Bottom of the lowest band, from local energies, in a base-centred orthorhombic lattice with space group Ama2

A particle in the infinite continuum has H = −∇² + V, where

V = 4 C₁ − 2.5 C₂ − 6 C₃
C₁ = cos y cos z
C₂ = cos y sin z
C₃ = sin x sin y cos z

The coordinates are the phases bᵢ·r of the conventional cell's reciprocal basis, so ∇² = ∂x² + 1.5∂y² + 2∂z², with energies in units of ħ²b₁²/2m. Reciprocal vectors G = (h, j, l) have integer entries with j + l even, and |G|² = h² + 1.5j² + 2l². Bound the least energy E₀, which is measured from V's mean.

Bounds are rounded outwards (lower ones down, upper ones up). Percentages come from the printed numbers.

Term by term V ≥ −(4×1 + 2.5×1 + 6×1) = −12.5, and subdividing the cell proves V ≥ v = −7.36. To improve on E₀ ≥ −7.36, write H = (∇ + ∇S)†·(∇ + ∇S) + ε, with S real and periodic. Here ε = V + ∇²S − |∇S|² is the local energy of exp(−S). The first term is nonnegative and annihilates exp(−S), so min ε ≤ E₀ ≤ max ε (Barta).

Build S from C₁, C₂ and C₃. Each symmetrized wave C below has −∇²C = tC, so its coefficient in ∇Cᵢ·∇Cⱼ is that in CᵢCⱼ times (tᵢ + tⱼ − t)/2.

wave | t | size at most
C₁ | 3.5 | 1
C₂ | 3.5 | 1
C₃ | 4.5 | 1
C₄ = cos 2x | 4 | 1
C₅ = cos 2y | 6 | 1
C₆ = sin x sin 2y | 7 | 1
C₇ = cos 2z | 8 | 1
C₈ = sin 2z | 8 | 1
C₉ = cos 2x cos 2y | 10 | 1
C₁₀ = cos 2x cos 2z | 12 | 1
C₁₁ = cos 2y cos 2z | 14 | 1
C₁₂ = cos 2y sin 2z | 14 | 1
C₁₃ = sin x sin 2y cos 2z | 15 | 1
C₁₄ = sin x sin 2y sin 2z | 15 | 1
C₁₅ = cos 2x cos 2y cos 2z | 18 | 1

C₁² = 1/4 + (1/4) C₅ + (1/4) C₇ + (1/4) C₁₁, so |∇C₁|² = 7/8 + (1/8) C₅ − (1/8) C₇ − (7/8) C₁₁
C₁C₂ = (1/4) C₈ + (1/4) C₁₂, so ∇C₁·∇C₂ = −(1/8) C₈ − (7/8) C₁₂
C₁C₃ = (1/4) C₆ + (1/4) C₁₃, so ∇C₁·∇C₃ = (1/8) C₆ − (7/8) C₁₃
C₂² = 1/4 + (1/4) C₅ − (1/4) C₇ − (1/4) C₁₁, so |∇C₂|² = 7/8 + (1/8) C₅ + (1/8) C₇ + (7/8) C₁₁
C₂C₃ = (1/4) C₁₄, so ∇C₂·∇C₃ = −(7/8) C₁₄
C₃² = 1/8 − (1/8) C₄ − (1/8) C₅ + (1/8) C₇ + (1/8) C₉ − (1/8) C₁₀ − (1/8) C₁₁ + (1/8) C₁₅, so |∇C₃|² = 9/16 − (5/16) C₄ − (3/16) C₅ + (1/16) C₇ − (1/16) C₉ + (3/16) C₁₀ + (5/16) C₁₁ − (9/16) C₁₅

For S = s₁C₁ + s₂C₂ + s₃C₃, ε has mean −0.875 s₁² − 0.875 s₂² − 0.5625 s₃², and its terms include C₁ times 4 − 3.5 s₁, C₂ times −2.5 − 3.5 s₂ and C₃ times −6 − 4.5 s₃.

The coefficients 8/7, −5/7 and −4/3 would make ∇²S cancel V. Tuned for a term-by-term estimate, S = 0.66 C₁ − 0.52 C₂ − 0.68 C₃ gives
ε = −0.87785 + 1.69 C₁ − 0.68 C₂ − 2.94 C₃ + 0.1445 C₄ − 0.00155 C₅ + 0.1122 C₆ − 0.00825 C₇ − 0.0858 C₈ + 0.0289 C₉ − 0.0867 C₁₀ + 0.00005 C₁₁ − 0.6006 C₁₂ − 0.7854 C₁₃ + 0.6188 C₁₄ + 0.2601 C₁₅.
The waves add up to at most 8.043 in size, so E₀ ≥ −8.93, which is no better than v.

Tuned for the true minimum, S = 0.62 C₁ − 0.39 C₂ − 0.82 C₃ gives
ε = −0.8476625 + 1.83 C₁ − 1.135 C₂ − 2.31 C₃ + 0.210125 C₄ + 0.0590125 C₅ + 0.1271 C₆ − 0.0129875 C₇ − 0.06045 C₈ + 0.042025 C₉ − 0.126075 C₁₀ − 0.0068625 C₁₁ − 0.42315 C₁₂ − 0.8897 C₁₃ + 0.55965 C₁₄ + 0.378225 C₁₅.
At (π/2, 0, π), ε ≈ −3.14, and subdivision proves −3.39 ≤ ε ≤ 3.1 everywhere.

Since min ε is concave in S, it can be maximized numerically, and then proved by subdivision. The listed waves join S in order of their terms' sizes in the last ε above. The shortfall is measured from the upper end of −2.128 ≤ E₀ ≤ −2.127, which Ritz's method and a Schur complement give in 593 fully symmetric functions (the ground state is positive, so it has that symmetry).

waves in S | rounded coefficients of C₁, C₂, C₃ | E₀ ≥ | relative shortfall | time
C₁, C₂ and C₃ | 0.62, −0.39, −0.82 | −3.39 | 59% | 0.1 s
+ C₁₃, C₁₄ | 0.77, −0.33, −0.97 | −3.14 | 48% | 0.2 s
+ C₄, C₁₂, C₁₅ | 0.81, −0.48, −1.0 | −2.67 | 26% | 1.4 s
+ C₅, C₆, C₇, C₈, C₉, C₁₀, C₁₁ | 0.84, −0.47, −1.0 | −2.47 | 16% | 3.5 s
+ 15 more from the previous row's ε | 0.92, −0.53, −1.2 | −2.30 | 8.1% | 0.7 s

Add one wave to C₁, C₂ and C₃ and optimize again, for six of the twelve others. C₄ with a rounded coefficient of 0.10 gives E₀ ≥ −3.01 (removing 30% of the shortfall), C₆ with 0.032 gives −3.27 (9.5%), C₁₂ with −0.018 gives −3.34 (4.0%), C₁₃ with −0.052 gives −3.14 (20%) and C₁₅ with 0.018 gives −3.34 (4.0%). C₁₄ removes little or nothing.

Second-order perturbation theory gives −4²×(1/4)/3.5 − 2.5²×(1/4)/3.5 − 6²×(1/8)/4.5 ≈ −2.589, which is provably too low, by about 22% of |E₀|.